A quantum Hall bilayer at total filling 2/3 of the n = 1 Landau level, with softened Coulomb repulsion

Spin-polarized electrons, half in each of two infinite planes, are confined to the n = 1 Landau level, at total filling ν = 2/3, with no tunnelling. Lengths are in magnetic lengths ℓ, and energies in e²/ℓ. The Coulomb law is softened over a length 1. The pair potential is v(r) = 1/√(r² + 1), with transform v̂(k) = 2π exp(−k)/k. The level's form factor is F = 1 − (1/2)x, with x = k². Between the layers it is v_o = v(√(r² + d²)), for separations d = 0.4, 1.5 and 4. We bound ε, the least interaction energy per particle less the uniform mean field, in this projected model.

Bounds are rounded outwards: lower ones and their terms down, and upper ones (the trial states' energies) up. Gaps and percentages come from the printed numbers.

A particle has on average aₘ ≥ 0 partners of relative angular momentum m in its own layer, and bₘ ≥ 0 in the other. The guiding centres Rⱼ have three nonnegative structure factors s = ⟨|Σⱼσⱼ exp(ik·Rⱼ)|²⟩/N, averaged over angles. In s₊, σ = 1 and the mean density's peak is removed; in s₋, σ = ±1 by layer; and in sₓ, σ flips the layer. With [f] = ∫s f exp(−x/2) dx, x = k² and Laguerre's Lₘ(x),

aₘ = 2/3 − 2(−1)ᵐ + ([Lₘ]₊ + [Lₘ]₋)/2, bₘ = 2/3 + ([Lₘ]₊ − [Lₘ]₋)/2, [Lₘ]ₓ = (−1)ᵐ(2 − bₘ).

The last relation holds because swapping a pair's labels is, by the statistics, swapping its positions. Likewise aₘ = 0 for even m. With U_± = F²(v̂ ± v̂_o)/(8π), ε = ε₀ + ([U₊]₊ + [U₋]₋)/2, where ε₀ = −½∫(U₊ + U₋) exp(−x/2) dx = −0.24176, rounded down. Since s ≥ 0, any W ≤ U has [W] ≤ [U], and any Y ≥ 0 has [Y] ≥ 0. A certificate is a W whose moment the constraints bound from below. Interval arithmetic proves each inequality for all x > 0.

d = 0.4.
W₊ = 0.0043L₀ + 0.004005L₂ + 0.000955L₃ = 0.00926 − 0.010875x + 0.00687x²/2 − 0.000955x³/6 ≤ U₊
W₋ = 0.00074L₀ + 0.000685L₂ + 0.000265L₃ = 0.00169 − 0.002165x + 0.00148x²/2 − 0.000265x³/6 ≤ U₋
Y = 0.00001L₀ ≥ 0

x | 0.5 | 1 | 2 | 2.3 | 4 | 7.5 | 12.6
U₊ | 0.1909 | 0.0443 | 0 | 0.0015 | 0.0314 | 0.0808 | 0.1001
W₊ | 0.0047 | 0.0017 | −0.00002 | 0.0005 | 0.0105 | 0.0538 | 0.0992
U₋ | 0.0052 | 0.0017 | 0 | 0.0001 | 0.0024 | 0.0085 | 0.0136
W₋ | 0.0008 | 0.0002 | −0.00003 | 0.0001 | 0.0020 | 0.0084 | 0.0035
Y | 0.00001 | 0.00001 | 0.00001 | 0.00001 | 0.00001 | 0.00001 | 0.00001

So [W₊]₊ + [W₋]₋ − [Y]ₓ = 0.017 − 0.01852ν + 0.00357b₀ + 0.00332b₂ + 0.00122a₃ + 0.00069b₃, and ε ≥ −0.24176 + 0.00232 = −0.23944.

d = 1.5.
W₊ = 0.003915L₀ − 0.000005L₁ + 0.003545L₂ + 0.00125L₃ = 0.008705 − 0.010835x + 0.007295x²/2 − 0.00125x³/6 ≤ U₊
W₋ = 0.003495L₀ + 0.000005L₁ + 0.003175L₂ + 0.00126L₃ = 0.007935 − 0.010135x + 0.006955x²/2 − 0.00126x³/6 ≤ U₋
Y = 0.00002L₀ − 0.00001L₁ + 0.00001L₂ − 0.00001L₃ = 0.00001 + 0.00002x − 0.00002x²/2 + 0.00001x³/6 ≥ 0

x | 0.5 | 1 | 2.1 | 4 | 8.3 | 9.5 | 15
U₊ | 0.1536 | 0.0333 | 0.0001 | 0.0203 | 0.0531 | 0.0567 | 0.0592
W₊ | 0.0042 | 0.0013 | 0.0001 | 0.0104 | 0.0509 | 0.0563 | −0.0363
U₋ | 0.0425 | 0.0127 | 0.0001 | 0.0135 | 0.0435 | 0.0479 | 0.0542
W₋ | 0.0037 | 0.0011 | 0.00004 | 0.0096 | 0.0433 | 0.0454 | −0.0704
Y | 0.00002 | 0.00002 | 0.00002 | 0.00004 | 0.0004 | 0.0007 | 0.0037

So [W₊]₊ + [W₋]₋ − [Y]ₓ = 0.02314 − 0.01741ν + 0.00044b₀ + 0.00038b₂ + 0.00251a₃, and ε ≥ −0.24176 + 0.00576 = −0.23600.

d = 4.
W₊ = 0.0039L₀ + 0.0035L₂ + 0.0014L₃ = 0.0088 − 0.0112x + 0.0077x²/2 − 0.0014x³/6 ≤ U₊
W₋ = W₊ ≤ U₋

x | 0.5 | 1 | 2.1 | 4 | 8.6 | 15
U₊ | 0.1088 | 0.0240 | 0.0001 | 0.0169 | 0.0494 | 0.0567
W₊ | 0.0041 | 0.0012 | 0.0001 | 0.0107 | 0.0488 | −0.0805
U₋ | 0.0873 | 0.0220 | 0.0001 | 0.0169 | 0.0494 | 0.0567

So [W₊]₊ + [W₋]₋ = 0.024 − 0.0176ν + 0.0028a₃, and ε ≥ −0.24176 + 0.00613 = −0.23563.

Upper bounds come from Hartree–Fock states. In a coherent one every electron is in the layers' even superposition, and in a staggered one each layer has its own shifted copy of the pattern.

State | d = 0.4 | d = 1.5 | d = 4
coherent uniform occupation | −0.1586 | −0.1413 | −0.1158
coherent stripes | −0.2193 (period 5.2) | −0.1972 (period 5.3) | −0.1622 (period 5.3)
coherent triangular Wigner crystal | −0.2247 (of holes) | −0.2020 (of holes) | −0.1659 (of holes)
coherent triangular crystal of 2-particle bubbles | −0.2232 (of holes) | −0.2008 (of holes) | −0.1652 (of holes)
coherent triangular crystal of 3-particle bubbles | −0.2141 (of holes) | −0.1937 (of holes) | −0.1602 (of holes)
staggered stripes | −0.2166 (period 10) | −0.2043 (period 5.6) | −0.2032 (period 5.2)
staggered triangular Wigner crystal | −0.2141 | −0.2140 | −0.2140
staggered square Wigner crystal | −0.2135 | −0.2139 | −0.2141
staggered square crystal of 2-particle bubbles | −0.2172 | −0.2123 | −0.2083

Optimized lower bounds follow, first from the pair constraints up to a given m, and last with one group of them left out.

Constraints | d = 0.4 | d = 1.5 | d = 4 | Time
s ≥ 0 alone | −0.2418 | −0.2418 | −0.2418 | –
m ≤ 1 | −0.2418 | −0.2418 | −0.2418 | 0.08 s
m ≤ 3 | −0.2395 | −0.2360 | −0.2356 | 0.1 s
m ≤ 5 | −0.2395 | −0.2357 | −0.2352 | 0.2 s
m ≤ 7 | −0.2393 | −0.2354 | −0.2348 | 0.2 s
m ≤ 11 | −0.2392 | −0.2354 | −0.2347 | 0.3 s
m ≤ 15 | −0.2391 | −0.2354 | −0.2347 | 0.5 s
m ≤ 19 | −0.2391 | −0.2354 | −0.2347 | 0.7 s
m ≤ 19 without the statistics' zeros | −0.2393 | −0.2355 | −0.2349 | –
m ≤ 18 without aₘ ≥ 0 | −0.2393 | −0.2373 | −0.2371 | –
m ≤ 19 without bₘ ≥ 0 | −0.2405 | −0.2356 | −0.2347 | –
m ≤ 19 without sₓ ≥ 0 | −0.2391 | −0.2354 | −0.2347 | –

With gaps relative to the best trial energy:
At d = 0.4, −0.2391 ≤ ε ≤ −0.2247 (6.4%).
At d = 1.5, −0.2354 ≤ ε ≤ −0.2140 (10%).
At d = 4, −0.2347 ≤ ε ≤ −0.2141 (9.6%).

The first amplitudes at the relaxations' optima are uncertified, and 0 means under 0.0005.

m | 0 | 1 | 2 | 3 | 4 | 5 | 6 | 7
pseudopotential Vₘ in a layer | 0.428 | 0.357 | 0.319 | 0.278 | 0.246 | 0.222 | 0.203 | 0.188
d = 0.4, Vₘ across | 0.418 | 0.351 | 0.314 | 0.275 | 0.244 | 0.220 | 0.202 | 0.188
d = 0.4, aₘ | 0 | 0.46 | 0 | 0 | 0 | 2.85 | 0 | 2.03
d = 0.4, bₘ | 0 | 1.94 | 0 | 0.28 | 2.54 | 0 | 0 | 0
d = 1.5, Vₘ across | 0.340 | 0.300 | 0.270 | 0.244 | 0.223 | 0.205 | 0.191 | 0.179
d = 1.5, aₘ | 0 | 0.19 | 0 | 0 | 0 | 4.40 | 0 | 2.17
d = 1.5, bₘ | 0 | 2.10 | 0 | 1.06 | 0.80 | 0 | 0 | 0
d = 4, Vₘ across | 0.205 | 0.193 | 0.182 | 0.173 | 0.165 | 0.157 | 0.151 | 0.145
d = 4, aₘ | 0 | 0.21 | 0 | 0 | 0 | 4.16 | 0 | 2.51
d = 4, bₘ | 0 | 1.95 | 0.14 | 1.09 | 0.83 | 0.25 | 0 | 0